The low levels of Li₂H₆¹¹⁺ as a piece of the diamond lattice

Nuclei 1–8, of charges 3, 1, 1, 1, 1, 1, 3, 1, are fixed at (0,1,3), (1,0,2), (1,2,0), (2,1,1), (2,3,3), (3,2,2), (3,4,0) and (4,3,1), in units of 0.5/√3. An electron in ℝ³, at distances r₁, …, r₈ from them, has H = −½Δ − 3/r₁ − 1/r₂ − … − 1/r₆ − 3/r₇ − 1/r₈ in atomic units. Which levels lie below −8.405, and in what order?

Bounds are rounded outwards (lower ones down, upper ones up). Gaps come from the printed bounds.

The point group C₂ makes the sites within {1,7}, {2,8}, {3,5} and {4,6} equivalent. Its 2 symmetry sectors are named here by a function that belongs to each, about the centroid, (s) being the invariant one. The second level of (s) is called 2(s). One s orbital on each of the 8 sites spans 4×(s) and 4×(z), and the 24 p orbitals span 12×(s) and 12×(z).

The table gives the distances Rᵢⱼ and, from their unrounded values, the potential of the other charges Zⱼ and ⟨H⟩ (rounded up) in each nucleus's own 1s orbital.
site | to 1 | to 2 | to 3 | to 4 | to 5 | to 6 | to 7 | to 8 | Σ Zⱼ/Rᵢⱼ | 1s energy
1 | 0 | 0.5 | 0.957 | 0.816 | 0.816 | 0.957 | 1.5 | 1.41 | 9.25 | −13.4
2 | 0.5 | 0 | 0.816 | 0.5 | 0.957 | 0.816 | 1.41 | 1.26 | 14.4 | −8.87
3 | 0.957 | 0.816 | 0 | 0.5 | 0.957 | 0.816 | 0.816 | 0.957 | 13.3 | −9.06
4 | 0.816 | 0.5 | 0.5 | 0 | 0.816 | 0.5 | 0.957 | 0.816 | 15.3 | −9.36

By Birman–Schwinger, the levels below −(4.1)²/2 are as many as the eigenvalues above 4.1 of Σ ZᵢPᵢₙ/n, where Zᵢ is site i's charge and Pᵢₙ projects on its shell n of Sturmians (hydrogen orbitals with exponent 4.1) in the inner product of −½Δ + 8.405. Past shell N, replacing 1/n by 0 can only lower that count, and by 1/(N+1) only raise it. The larger count is finite once 12/(N+1) < 4.1, from N = 2 on. Interval arithmetic gives these numbers of levels in each sector, and of states in all:
N | (s) | (z) | states | time
2 | 1–12 | 0–11 | 1–23 | 8 ms
3 | 1–3 | 1–3 | 2–6 | 10 ms
4 | 2–3 | 2 | 4–5 | 20 ms
6 | 3 | 2 | 5 | 0.1 s
So exactly 5 states, not counting spin, lie below −8.405.

Moving the exponent from 4.1 until a count changes encloses each level E.
level | N=4 (0.1 s) | N=6 (0.3 s) | N=8 (1.6 s) | functions | last gap/(−E)
1(s) | [−15.67, −14.72] | [−15.45, −15.22] | [−15.397, −15.301] | 816 | 0.6%
2(s) | [−11.5, −9.3] | [−10.80, −10.17] | [−10.67, −10.40] | 816 | 3%
3(s) | [−9.58, −7.57] | [−9.40, −9.12] | [−9.363, −9.279] | 816 | 0.9%
1(z) | [−14.4, −11.7] | [−13.75, −13.15] | [−13.63, −13.38] | 816 | 2%
2(z) | [−10.28, −9.58] | [−10.178, −10.091] | [−10.165, −10.137] | 816 | 0.3%
Of 6 pairs of levels in different sectors, these columns order 4, 5 and 6. N = 8 proves 1(s) < 1(z) < 2(s) < 2(z) < 3(s).

The first excitation, to 1(z), costs between 1.67 and 2.02.

With all lengths times 2, N = 8 gives 1(s) in [−9.68, −8.94], 1(z) in [−9.62, −8.71], 2(s) in [−8.01, −7.64], 2(z) in [−6.82, −6.71] and 3(s) in [−6.344, −6.277]. These enclosures don't show that any pair changes order.